Three lower bounds compared for a three-term power-law potential in three dimensions

(a) A particle in three dimensions has H = −∇² + V with V = r² + 4r − 6/r (ħ²/2m = 1). E₀ is its lowest energy. Bound E₀ by a solvable potential, by a factorization and by Temple's inequality.
(b) E₀ is its lowest energy with angular momentum ℓ = 1. The rest is as in (a).

Bounds are rounded outwards (lower ones down, upper ones up), and energy variances are rounded up. Gaps, percentages and ratios of misses come from the rounded numbers as printed.

(a) The ground state has no node, so work among radial states. Here ∇²ψ = ψ″ + 2ψ′/r, with weight r².

The Coulomb potential V₀ = −20/(3r) has levels eₙ = −100/(9(n + 1)²). Since
  r(V − V₀ − 17/5) = r³ + 4r² − 17r/5 + 2/3 = (r − 1/3)²(r + 59/30) + (27/10)(r − 11/27)² ≥ 0
min–max gives E₀ ≥ −100/9 + 17/5 = −347/45.

For real W(r), integrating ‖ψ′ + Wψ‖² by parts gives H = A†A + U, with A = d/dr + W and U = V + div W − W², where div W = W′ + 2W/r (it is enough to treat ψ that vanish near r = 0). As A†A ≥ 0, E₀ ≥ inf U, and a number lies under U if the difference can be written with no negative term. With W = br + a, U = (1 − b²)r² + (4 − 2ab)r + 3b − a² + (2a − 6)/r, and inf U is largest near a = 3.00 and b = 0.736. For W = 11r/15 + 3,
  div W = 11/5 + 6/r and W² = 121r²/225 + 22r/5 + 9
  U = 104r²/225 − 2r/5 − 34/5
  U + 3581/520 = 104r²/225 − 2r/5 + 9/104 = (104/225)(r − 45/104)² ≥ 0
so E₀ ≥ −3581/520 > −6.8866.

Let E₁ be the next level in this sector. The Coulomb potential V₀ = −10/r has levels eₙ = −25/(n + 1)². Since
  r(V − V₀ − 35/4) = r³ + 4r² − 35r/4 + 4 = (r − 5/6)²(r + 17/3) + 7/108 ≥ 0
min–max gives E₁ ≥ −25/4 + 35/4 = 5/2. If E₁ ≥ ρ, then (H − E₀)(H − ρ) ≥ 0, so a state of mean energy η < ρ and variance σ² gives Temple's bounds η − σ²/(ρ − η) ≤ E₀ ≤ η.

For ψ = (1 + r)φ with φ = e^(−4r), (H + 7)ψ = (r³ + 5r² − 5r + 1)φ. Averaging over the normalized φ², ⟨rⁿ⁺¹⟩/⟨rⁿ⟩ = (n + 3)/8, so ⟨r⟩ = 3/8, ⟨r²⟩ = 3/16, ⟨r³⟩ = 15/128, ⟨r⁴⟩ = 45/512, ⟨r⁵⟩ = 315/4096 and ⟨r⁶⟩ = 315/4096. Then
  ‖ψ‖² = ⟨r² + 2r + 1⟩ = 3/16 + 3/4 + 1 = 31/16
  (ψ, (H + 7)ψ) = ⟨r⁴ + 6r³ − 4r + 1⟩ = 45/512 + 45/64 − 3/2 + 1 = 149/512
  ‖(H + 7)ψ‖² = ⟨r⁶ + 10r⁵ + 15r⁴ − 48r³ + 35r² − 10r + 1⟩ = 315/4096 + 1575/2048 + 675/512 − 45/8 + 105/16 − 15/4 + 1 = 1441/4096
so η = −7 + (149/512)/(31/16) = −6795/992 and σ² = (1441/4096)/(31/16) − (149/992)² < 0.16. Thus E₀ ≥ −6795/992 − 0.16/(5/2 + 6795/992) > −6.8670.

So −6.8670 ≤ E₀ ≤ −6.8497, a gap of 0.16% of the kinetic energy (11.1). Numerically (uncertified) E₀ ≈ −6.86012. On the same scale the lower bounds −7.7112, −6.8866 and −6.8670 miss it by 7.7%, 0.24% and 0.062%, and the upper by 0.094%. Here Temple's inequality comes 0.02648/0.00688 ≈ 3.8 times closer than the factorization.

(b) Writing ψ = rYf(r), with Y a spherical harmonic, makes f a radial function in 5 dimensions, with ∇²f = f″ + 4f′/r and weight r⁴.

The Coulomb potential V₀ = −10/r has levels eₙ = −25/(n + 2)². Since
  r(V − V₀ − 35/4) = r³ + 4r² − 35r/4 + 4 = (r − 5/6)²(r + 17/3) + 7/108 ≥ 0
min–max gives E₀ ≥ −25/4 + 35/4 = 5/2.

For real W(r), integrating ‖f′ + Wf‖² by parts gives H = A†A + U, with A = d/dr + W and U = V + div W − W², where div W = W′ + 4W/r (it is enough to treat f that vanish near r = 0). With W = br + a, U = (1 − b²)r² + (4 − 2ab)r + 5b − a² + (4a − 6)/r, and inf U is largest near a = 1.63 and b = 1.00. For W = r + 8/5,
  div W = 5 + 32/(5r) and W² = r² + 16r/5 + 64/25
  U = 4r/5 + 61/25 + 2/(5r)
  r(U − 89/25) = 4r²/5 − 28r/25 + 2/5 = (4/5)(r − 7/10)² + 1/125 ≥ 0
so E₀ ≥ 89/25 = 3.56.

The Coulomb potential V₀ = −16/r has levels eₙ = −64/(n + 2)². Since
  r(V − V₀ − 72/5) = r³ + 4r² − 72r/5 + 10 = r(r − 1)² + 6(r − 77/60)² + 71/600 ≥ 0
min–max gives E₁ ≥ −64/9 + 72/5 = 328/45 > 29/4.

For f = φ = e^(−5r/2), (H + 25/4)f = (r² + 4r + 4/r)φ. Averaging over the normalized φ², ⟨rⁿ⁺¹⟩/⟨rⁿ⟩ = (n + 5)/5, so ⟨1/r²⟩ = 25/12, ⟨1/r⟩ = 5/4, ⟨r⟩ = 1, ⟨r²⟩ = 6/5, ⟨r³⟩ = 42/25 and ⟨r⁴⟩ = 336/125. Then
  (f, (H + 25/4)f) = ⟨r² + 4r + 4/r⟩ = 6/5 + 4 + 5 = 51/5
  ‖(H + 25/4)f‖² = ⟨r⁴ + 8r³ + 16r² + 8r + 32 + 16/r²⟩ = 336/125 + 336/25 + 96/5 + 8 + 32 + 100/3 = 40748/375
so η = −25/4 + 51/5 = 79/20 and σ² = 40748/375 − (51/5)² = 1733/375. Thus E₀ ≥ 79/20 − (1733/375)/(29/4 − 79/20) = 25241/9900 > 2.54.

So 3.56 ≤ E₀ ≤ 3.95, a gap of 5.9% of the kinetic energy (6.66). Numerically (uncertified) E₀ ≈ 3.694. On the same scale the lower bounds 2.50, 3.56 and 2.54 miss it by 18%, 2.0% and 17%, and the upper by 3.8%. Here the factorization comes 1.154/0.134 ≈ 8.6 times closer than Temple's inequality.